A particle in a convex quadrilateral

The vertices are A(0, 0), B(4, 0), C(2, 3) and D(1, 3). Bound the lowest eigenvalue λ of the continuum −∇² with hard walls.

Bounds are rounded outwards (lower ones down, upper ones up), and mean energies are rounded up. Gaps and errors come from the printed bounds.

Each side has a linear function d that vanishes on it, and a point's distance from it is d/|∇d|.

side | function | length | value at (3/2, 3/2) | length/distance
AB | d₁ = y | 4 | 3/2 | 8/3
BC | d₂ = 12 − 3x − 2y | √13 | 9/2 | 26/9
CD | d₃ = 3 − y | 1 | 3/2 | 2/3
DA | d₄ = 3x − y | √10 | 3 | 10/3

The area is S = 7.5, the perimeter P = 11.768, and the last column adds up to Q = 9.5556. As 3d₁ + d₂ + d₄ = 12, the inradius is R ≤ 12/(3 + √13 + √10) ≤ 1.229. With j = 2.4048255… the first zero of J₀, the classical inequalities for convex regions give:

name | inequality | bound
Hersch | λ ≥ (π/2R)² | 1.633
Makai | λ ≥ (πP/4S)² | 1.518
Faber–Krahn | λ ≥ πj²/S | 2.422
Pólya–Szegő | λ ≤ j²Q/2S | 3.685
Pólya | λ ≤ (πP/2S)² | 6.075

Next, |∇ψ|² = (8/9)(∂yψ)² + (1/18)(3∂xψ − ∂yψ)² + (1/18)(3∂xψ + ∂yψ)². The longest chords in these directions are 3×(0, 1) (between D and (1, 0)), (6/5)×(3, −1) (between B and (2/5, 6/5)) and (12/11)×(3, 1) (between A and (36/11, 12/11)). On a chord t×v, the squared derivative along v costs at least π²/t², so λ ≥ π²(8/81 + 25/648 + 121/2592) ≥ 1.816.

Barta's bound is the infimum of −∇²φ/φ for a positive φ. With φ = d₁ d₂^0.9 d₃^0.2 d₄^0.9 that ratio is

1.17/d₂² + 0.16/d₃² + 0.9/d₄² + 3.6/(d₁d₂) + 0.4/(d₁d₃) + 1.8/(d₁d₄) − 0.72/(d₂d₃) + 11.34/(d₂d₄) − 0.36/(d₃d₄).

Exact Bernstein coefficients on 16 triangles show it to be at least 1.9. At (1.7, 1.2), where d = (1.2, 4.5, 1.8, 3.9), it is 1.909. This bound is below Faber–Krahn's.

Crouzeix–Raviart elements prove λ₂ ≥ 6.45, so Temple's bound is mean − variance/(6.45 − mean). The trial states are d₁d₂d₃d₄ times a polynomial. The mean energy and variance below belong to the polynomial that is best for Temple, and Rayleigh's upper bound has its own.

degree | terms | mean | variance | Temple | Rayleigh | gap/Rayleigh | time
0 | 1 | 3.402 | 7.083 | 1.078 | 3.402 | 68% | 5 ms
1 | 3 | 2.997 | 1.594 | 2.535 | 2.987 | 15% | 6 ms
2 | 6 | 2.982 | 0.407 | 2.864 | 2.919 | 1.9% | 8 ms
4 | 15 | 3.125 | 0.762 | 2.895 | 2.911 | 0.55% | 10 ms
6 | 28 | 3.1550 | 0.8343 | 2.9017 | 2.9097 | 0.27% | 20 ms
8 | 45 | 3.10832 | 0.687 | 2.9027 | 2.90948 | 0.23% | 30 ms

Lehmann–Goerisch with 461 quintic finite-element functions gives 2.909343 ≤ λ ≤ 2.909345. Measured from the latter, Temple's error at degree 8 is about 49 times Rayleigh's. At C, with 123.7°, ψ grows as r^1.46, but these polynomials as r².